Gap of a frustration-free condensate with 3 modes

N bosons with annihilators a, b, c have the Hamiltonian H/N, where H = B₁†B₁ and
B₁ = ac − b²
Bound the least nonzero level Δ as N → ∞.

All bounds are rounded outwards (lower ones down, upper ones up).

H is a sum of positive terms hᵢⱼ, one for each pair of particles. On monomials in the creation operators it acts by differentiation, and is an integer matrix. It conserves n(b) + 2n(c). Two particles: H = [[1,−2], [−1,2]] on ac,b²; and H = 0 on any other pair. So a pair term has norm 3.

Upper bounds. A condensate φ on which every B vanishes has zero energy. Move one boson to an eigenvector of the weighted sum of ∇B∇Bᵀ/|φ|². That state is an eigenstate of H/N up to an error of order 1/√N, so each nonzero eigenvalue x is at least Δ. A search for condensates with low x gave these examples. By amplitudes a:b:c,
1:0:0 has [[0,0,0], [0,0,0], [0,0,1]], x²(x − 1) = 0, so Δ ≤ 1.
0:0:1 has [[1,0,0], [0,0,0], [0,0,0]], x²(x − 1) = 0, so Δ ≤ 1.
36:6:1 has [[1,−12,36], [−12,144,−432], [36,−432,1296]]/1333, x²(1333x − 1441) = 0, so Δ ≤ 1.082.
1:1:1 has [[1,−2,1], [−2,4,−2], [1,−2,1]]/3, x²(x − 2) = 0, so Δ ≤ 2.
1:2:4 has [[16,−16,4], [−16,16,−4], [4,−4,1]]/21, x²(7x − 11) = 0, so Δ ≤ 11/7.

Lower bounds. H² sums products of pair terms that coincide (≥ 0), share one particle (T) or are disjoint (R ≥ 0). If T + tR ≥ κH for n particles and some fixed t, averaging over the n-subsets of N particles gives T + tR(n − 3)/(N − 3) ≥ κH(N − 2)/(n − 2). For large N the left side is at most H², so Δ ≥ κ/(n − 2). For n = 3, κ is the least generalized eigenvalue away from the zero mode. On the classes of connected states on which H acts, leaving out repeated spectra:
a²c,ab²: H = [[2,−2], [−2,2]], T = [[2,−2], [−2,2]], κ = 1
abc,b³: H = [[1,−6], [−1,6]], T = [[4,−24], [−4,24]], κ = 4
So Δ ≥ 1.

Lower bounds on Δ as n grows. Knabe's version uses only the n-particle gap ε and the pair term's norm, and the other columns are κ/(n − 2):
n | largest matrix | gap ε of H ≥ | Knabe (ε − 3)/(n − 2) | t = 0 | t = 1 | t = 100 | seconds
3 | 2 | 4 | 1 | 1 | 1 | 1 | 0.02
4 | 3 | 5 | 1 | 1 | 1 | 1 | 0.04
5 | 3 | 6 | 1 | 1 | 1 | 1 | 0.05
7 | 4 | 8 | 1 | 1 | 1 | 1 | 0.08
10 | 6 | 11 | 1 | 1 | 1 | 1 | 0.1
15 | 8 | 16 | 1 | 1 | 1 | 1 | 0.2
25 | 13 | 26 | 1 | 1 | 1 | 1 | 0.3

So Δ = 1 exactly. A worst state (uncertified) at n = 25, t = 100 has mean composition 96:<1:4%, against 100:0:0% for the nearest tied best condensate above.